Gap of a frustration-free condensate with 6 modes

N bosons with annihilators a, b, c, d, e, f have the Hamiltonian H/N, where H = B₁†B₁ + B₂†B₂ + 2B₃†B₃ + B₄†B₄ + 2B₅†B₅ + B₆†B₆ and
B₁ = 4ac − b²
B₂ = 2ad − bc
B₃ = 4af − be
B₄ = bd − 2c²
B₅ = bf − ce
B₆ = 2cf − de
Bound the least nonzero level Δ as N → ∞.

All bounds are rounded outwards (lower ones down, upper ones up). The percentage width comes from the printed bounds.

H is a sum of positive terms hᵢⱼ, one for each pair of particles. On monomials in the creation operators it acts by differentiation, and is an integer matrix. It conserves n(b) + 2n(c) + 3n(d) − n(e) and n(b) + 2n(c) + 3n(d) + n(f). Two particles: H = [[16,−8], [−4,2]] on ac,b²; H = [[4,−2], [−2,1]] on ad,bc; H = [[32,−8], [−8,2]] on af,be; H = [[1,−4], [−2,8]] on bd,c²; H = [[2,−2], [−2,2]] on bf,ce; H = [[4,−2], [−2,1]] on cf,de; and H = 0 on any other pair. So a pair term has norm 34.

Upper bounds. A condensate φ on which every B vanishes has zero energy. Move one boson to an eigenvector of the weighted sum of ∇B∇Bᵀ/|φ|². That state is an eigenstate of H/N up to an error of order 1/√N, so each nonzero eigenvalue x is at least Δ. A search for condensates with low x gave these examples. By amplitudes a:b:c:d:e:f,
0:0:0:1:0:0 has [[4,0,0,0,0,0], [0,1,0,0,0,0], [0,0,0,0,0,0], [0,0,0,0,0,0], [0,0,0,0,1,0], [0,0,0,0,0,0]], x³(x − 1)²(x − 4) = 0, so Δ ≤ 1.
0:0:0:0:1:0 has [[0,0,0,0,0,0], [0,2,0,0,0,0], [0,0,2,0,0,0], [0,0,0,1,0,0], [0,0,0,0,0,0], [0,0,0,0,0,0]], x³(x − 1)(x − 2)² = 0, so Δ ≤ 1.
1:0:0:0:12:0 has [[0,0,0,0,0,0], [0,288,0,0,0,−96], [0,0,304,0,0,0], [0,0,0,148,0,0], [0,0,0,0,0,0], [0,−96,0,0,0,32]]/145, x³(145x − 148)(145x − 304)(29x − 64) = 0, so Δ ≤ 148/145.
0:0:0:6:0:1 has [[176,0,0,0,0,0], [0,38,0,0,0,0], [0,0,4,0,−12,0], [0,0,0,0,0,0], [0,0,−12,0,36,0], [0,0,0,0,0,0]]/37, x³(37x − 38)(37x − 40)(37x − 176) = 0, so Δ ≤ 38/37.
0:0:0:0:2:1 has [[32,−16,0,0,0,0], [−16,10,−4,0,0,0], [0,−4,12,−4,0,0], [0,0,−4,4,0,0], [0,0,0,0,0,0], [0,0,0,0,0,0]]/5, x³(125x³ − 1450x² + 3760x − 1792) = 0, so Δ ≤ 0.6146.
1:2:1:1:12:6 has [[1172,−594,12,4,−96,192], [−594,378,−162,0,36,−72], [12,−162,468,−156,12,−24], [4,0,−156,152,12,−24], [−96,36,12,12,11,−22], [192,−72,−24,−24,−22,44]]/187, so Δ ≤ 0.7093.

Lower bounds. H² sums products of pair terms that coincide (≥ 0), share one particle (T) or are disjoint (R ≥ 0). If T + tR ≥ κH for n particles and some fixed t, averaging over the n-subsets of N particles gives T + tR(n − 3)/(N − 3) ≥ κH(N − 2)/(n − 2). For large N the left side is at most H², so Δ ≥ κ/(n − 2). For n = 3, κ is the least generalized eigenvalue away from the zero mode. On the worst classes of connected states on which H acts, leaving out repeated spectra:
a²d,abc,b³: H = [[8,−2,0], [−4,17,−24], [0,−4,6]], T = [[32,−40,48], [−80,100,−120], [16,−20,24]], κ(κ − 8) = 0, κ = 0
abd,ac²,b²c: H = [[5,−4,−4], [−2,40,−8], [−2,−8,4]], T = [[12,−112,16], [−56,1024,−200], [8,−200,42]], 6κ² − 161κ + 188 = 0, κ = 1.223
abf,ace,b²e: H = [[34,−2,−16], [−2,18,−8], [−8,−4,6]], T = [[192,−32,−80], [−32,64,−16], [−40,−8,24]], 19κ² − 172κ + 352 = 0, κ = (86 − 2√177)/19
acd,b²d,bc²: H = [[20,−8,−4], [−4,4,−4], [−2,−4,10]], T = [[132,−32,−68], [−16,10,−4], [−34,−4,42]], 6κ² − 59κ + 101 = 0, κ = (59 − √1057)/12
acf,ade,b²f,bce: H = [[52,−2,−8,−8], [−2,5,0,−2], [−4,0,6,−2], [−8,−2,−4,5]], T = [[1408,−88,−288,−164], [−88,8,24,6], [−144,12,24,18], [−164,6,36,20]], 43κ³ − 1168κ² − 576κ + 1392 = 0, κ = −1.327
adf,bcf,bde,c²e: H = [[36,−2,−8,0], [−2,7,−2,−4], [−8,−2,4,−4], [0,−2,−2,12]], T = [[256,−60,−44,40], [−60,32,12,−52], [−44,12,10,−20], [20,−26,−10,72]], 21κ³ − 321κ² + 1219κ − 654 = 0, κ = 0.6398
aef,be²: H = [[32,−16], [−8,4]], T = [[64,−32], [−16,8]], κ = 2
af²,bef,ce²: H = [[64,−8,0], [−16,4,−4], [0,−2,4]], T = [[2048,−272,32], [−544,76,−16], [32,−8,8]], κ² − 34κ + 60 = 0, κ = 17 − √229
bd²,c²d: H = [[2,−4], [−4,8]], T = [[2,−4], [−4,8]], κ = 1
bdf,c²f,cde: H = [[3,−4,−2], [−2,16,−2], [−2,−4,3]], T = [[4,−32,4], [−16,160,−24], [4,−48,8]], 5κ² − 52κ + 16 = 0, κ = (26 − 2√149)/5
bf²,cef,de²: H = [[4,−2,0], [−4,6,−4], [0,−2,2]], T = [[8,−12,8], [−24,24,−12], [8,−6,2]], κ² − 3κ − 6 = 0, κ = (3 − √33)/2
That proves nothing.
For n = 4, t = 1, κ is the least generalized eigenvalue away from the zero mode. On the worst classes of connected states on which H acts, leaving out repeated spectra:
acf²,adef,b²f²,bcef,bde²,c²e²: H = [[88,−2,−8,−8,0,0], [−4,37,0,−2,−16,0], [−4,0,10,−2,0,0], [−16,−2,−8,11,−4,−8], [0,−8,0,−2,7,−4], [0,0,0,−2,−2,16]], T + R = [[5408,−224,−576,−500,64,64], [−448,396,48,−22,−152,80], [−288,12,80,−2,8,16], [−1000,−22,−8,184,−4,−168], [64,−76,16,−2,38,−40], [32,20,16,−42,−20,176]], κ = 0.01302
af³,bef²,ce²f,de³: H = [[96,−8,0,0], [−24,6,−4,0], [0,−4,8,−6], [0,0,−2,3]], T + R = [[6144,−544,32,0], [−1632,160,−40,24], [96,−40,56,−36], [0,8,−12,6]], κ³ − 70κ² + 368κ + 528 = 0, κ = −1.170
bdf²,c²f²,cdef,d²e²: H = [[5,−4,−2,0], [−2,24,−2,0], [−4,−8,7,−8], [0,0,−2,4]], T + R = [[16,−64,−8,16], [−32,448,−48,16], [−16,−192,56,−48], [8,16,−12,12]], 7κ³ − 169κ² + 680κ + 256 = 0, κ = −0.3462
That proves nothing.

Lower bounds on Δ as n grows. Knabe's version uses only the n-particle gap ε and the pair term's norm, and the other columns are κ/(n − 2):
n | largest matrix | gap ε of H ≥ | Knabe (ε − 34)/(n − 2) | t = 0 | t = 1 | t = 100 | seconds
3 | 4 | 3.171 | none | fails (≈ −1.4) | fails (≈ −1.4) | fails (≈ −1.4) | 0.04
4 | 6 | 3.431 | none | fails (≈ −0.59) | fails (≈ −0.59) | fails (≈ −0.59) | 0.06
5 | 9 | 3.932 | none | fails (≈ −0.24) | fails (≈ −0.24) | fails (≈ −0.24) | 0.1
7 | 18 | 5.251 | none | 0.110 | 0.110 | 0.110 | 0.7
10 | 40 | 7.005 | none | 0.294 | 0.294 | 0.294 | 2

So 0.294 ≤ Δ ≤ 0.6146, a width of 52% of the upper bound. A worst state (uncertified) at n = 10, t = 100 has mean composition <1:3:<1:7:73:17%, against 0:0:0:0:80:20% for the best condensate above.